Two strictly correlated electrons in a Gaussian cloud with a Gaussian core

In continuous three-dimensional space, two electrons have a density ρ that is the sum of a part ∝ exp(−r²), holding 1, and a part ∝ exp(−r²/4), holding 1. Pairs at distance d repel with w = 1/d. V is the least mean repulsion of any plan, a joint distribution of the two positions with density ρ.

Bounds on the repulsion are rounded outwards (lower ones down, upper ones up). Percentages come from the printed numbers, and the most that a wavefunction can save is rounded up.

The distance is at most r₁ + r₂, with equality on opposite sides of the centre. Its mean is therefore at most ∫rρ ≈ 1·1.128 + 1·2.257 = 3.385, and as w is falling and convex, V ≥ w(∫rρ) ≥ 0.295. Placing the second electron at −r₁ gives V ≤ ∫ρ/(4r) ≤ 0.424. Convexity also makes it best to match small radii with large ones, since swapping partners brings two distances closer together whenever one pair has both larger radii. With N(r) the mean number within r, the optimal plan has N(r₁) = t and N(r₂) = 2 − t, for t uniform in (0, 1). The two radii meet at r = 1.48.

To bound its energy, cut t into K equal slices. Since w is convex, a pair's mean repulsion in a slice is at least w at its mean distance (Jensen), and at most the chord of w there, drawn across all distances that the positions' ranges allow (w at the least, if they are unbounded). For K = 5, with the chords from unrounded radii:
t | inner radius | outer radius | mean distance | repulsion ≥ | ≤
0 to 0.2 | 0 to 0.669 | 3.05 to ∞ | 0.488 + 3.68 | 0.2399 | 0.3281
0.2 to 0.4 | 0.669 to 0.894 | 2.45 to 3.05 | 0.7867 + 2.725 | 0.2847 | 0.2888
0.4 to 0.6 | 0.894 to 1.09 | 2.03 to 2.45 | 0.9912 + 2.229 | 0.3105 | 0.3134
0.6 to 0.8 | 1.09 to 1.28 | 1.72 to 2.03 | 1.180 + 1.871 | 0.3277 | 0.3300
0.8 to 1 | 1.28 to 1.48 | 1.48 to 1.72 | 1.3766 + 1.5986 | 0.3361 | 0.3381

Averaging over the slices, with the last upper bound standing for V in gap/V:
K | V ≥ | V ≤ | gap/V | time
1 | 0.295 | 0.675 | 127% | <0.01 s
2 | 0.298 | 0.396 | 33% | <0.01 s
5 | 0.29978 | 0.31968 | 6.6% | 0.01 s
20 | 0.30025 | 0.30261 | 0.79% | 0.03 s
100 | 0.300321 | 0.300568 | 0.082% | 0.1 s
500 | 0.300328 | 0.300359 | 0.010% | 0.7 s

The dual certificate is the Kantorovich potential u, with u′(r) = w′(r + f), where f is the partner's radius, and u(∞) = 0. Then u(r₁) + u(r₂) − w(d) is greatest on the plan, where it equals 0.561, so V = ∫ρu − 0.561. Uncertified values:
r | N(r) | f | w(r + f) | u(r) | u(f)
0.23 | 0.010 | 4.76 | 0.200 | 0.554 | 0.207
0.4 | 0.050 | 3.96 | 0.229 | 0.547 | 0.244
0.6 | 0.151 | 3.26 | 0.259 | 0.535 | 0.286
0.79 | 0.301 | 2.71 | 0.286 | 0.520 | 0.326
0.94 | 0.446 | 2.34 | 0.305 | 0.507 | 0.359
1.1 | 0.615 | 2.01 | 0.322 | 0.492 | 0.392
1.2 | 0.721 | 1.84 | 0.329 | 0.481 | 0.410
1.4 | 0.924 | 1.57 | 0.337 | 0.459 | 0.439
1.5 | 1.017 | 1.463 | 0.337 | 0.447 | 0.451
1.9 | 1.321 | 1.16 | 0.327 | 0.403 | 0.485
2.4 | 1.580 | 0.914 | 0.302 | 0.353 | 0.510
3.3 | 1.858 | 0.587 | 0.257 | 0.283 | 0.535

Two independent electrons with this density would repel by half the Hartree energy, 0.5515. Keeping one inside r = 1.48 and one outside, at random angles, gives the outer one's ⟨1/r⟩ = 0.4516, which gains 40% of the possible saving. No wavefunction with this density can save more than 45.6% of the 0.5515.